Charge transfer with three strictly correlated electrons on 5 sites of a simple cubic lattice

A finite lattice model has three electrons, at most two per site. The sites are A (1,0,0), B (2,0,0), C (0,0,1), D (1,0,1), E (1,0,2). The Coulomb pair energy 60/r is rounded to w = 60, 42, 30, 27 at squared distances r² = 1, 2, 4, 5. A pair on one site has w = 180. For 0 ≤ x ≤ 1 the mean occupations are ρ = A 0.7, B x, C 0.45, D 1.55 − x, E 0.3. A plan is a mixture of configurations (lists of occupied sites) with these means, and V(x) is the least mean repulsion of any plan.

The pair energies are
    A   B   C   D   E
A 180  60  42  60  30
B     180  27  42  27
C         180  60  42
D             180  60
E                 180

Lower bounds. For a potential u on the sites, let c be the least of repulsion minus summed u over the 30 configurations. Averaging over a plan gives V(x) ≥ c + Σ u_i ρ_i(x), a line of slope u_B − u_D. Each u below is optimal at the stated x, and a configuration that attains c is in brackets.
1. At x = 0, u = (36, 0, 36, 174, 24) has c = 162 − 246 = −84 (ACD) and Σuρ = 318.3 − 174x, so V ≥ 234.3 − 174x.
2. At x = 1, u = (45, 15, 12, 45, 0) has c = 129 − 72 = 57 (ABC) and Σuρ = 106.65 − 30x, so V ≥ 163.65 − 30x.
3. Lines 1 and 2 cross at x ≈ 0.49, where u = (45, 12, 12, 147, 0) has c = 162 − 204 = −42 (ABD) and Σuρ = 264.75 − 135x, so V ≥ 222.75 − 135x.
4. Lines 1 and 3 cross at x ≈ 0.30, where u = (33, 0, 36, 171, 24) has c = 162 − 240 = −78 (ACD) and Σuρ = 311.55 − 171x, so V ≥ 233.55 − 171x.
5. Lines 2 and 3 cross at x ≈ 0.56, where u = (45, 12, 12, 48, 0) has c = 162 − 105 = 57 (ABD) and Σuρ = 111.3 − 36x, so V ≥ 168.3 − 36x.
6. Lines 2 and 5 cross at x ≈ 0.78, where u = (42, 12, 9, 45, 0) has c = 162 − 99 = 63 (ABD) and Σuρ = 103.2 − 33x, so V ≥ 166.2 − 33x.

Upper bounds. At both ends, and wherever the highest line changes, a plan attains it:
x = 0: 0.3 ADE + 0.3 CDD + 0.25 ADD + 0.15 ACD costs 0.3·150 + 0.3·300 + 0.25·300 + 0.15·162 = 234.3.
Lines 1 and 4, x = 0.75/3 = 0.25: 0.4 ACD + 0.3 ADE + 0.25 BDD + 0.05 CDD costs 0.4·162 + 0.3·150 + 0.25·264 + 0.05·300 = 190.8.
Lines 4 and 3, x = 10.8/36 = 0.3: 0.4 ACD + 0.3 ADE + 0.25 BDD + 0.05 BCD costs 0.4·162 + 0.3·150 + 0.25·264 + 0.05·129 = 182.25.
Lines 3 and 5, x = 54.45/99 = 0.55: 0.3 ADE + 0.3 BCD + 0.25 ABD + 0.15 ACD costs 0.3·150 + 0.3·129 + 0.25·162 + 0.15·162 = 148.5.
Lines 5 and 6, x = 2.1/3 = 0.7: 0.4 ABD + 0.3 BCD + 0.15 ACE + 0.15 ADE costs 0.4·162 + 0.3·129 + 0.15·114 + 0.15·150 = 143.1.
Lines 6 and 2, x = 2.55/3 = 0.85: 0.4 ABD + 0.3 BCD + 0.15 ABE + 0.15 ACE costs 0.4·162 + 0.3·129 + 0.15·117 + 0.15·114 = 138.15.
x = 1: 0.3 ABE + 0.3 BCD + 0.25 ABD + 0.15 ABC costs 0.3·117 + 0.3·129 + 0.25·162 + 0.15·129 = 133.65.
Mixing neighbouring plans attains it in between, so V is exact throughout. Its greatest sag below its end-to-end chord is 30.44, and relative to that the largest gap was 25% with 2 lines, 4.2% with 3 or 4 and 0.74% with 5.

At a kink two potentials are optimal, so their difference stops a combination of counts n from fluctuating:
x | slope | in every optimal plan
0.25 | −174 → −171 | n(AD) = 2
0.3 | −171 → −135 | n(AB) = 1
0.55 | −135 → −36 | n(D) = 1
0.7 | −36 → −33 | n(BE) = 1
0.85 | −33 → −30 | n(DE) = 1
For any bias b between −135 and −36, V(x) − bx is least at x = 0.55.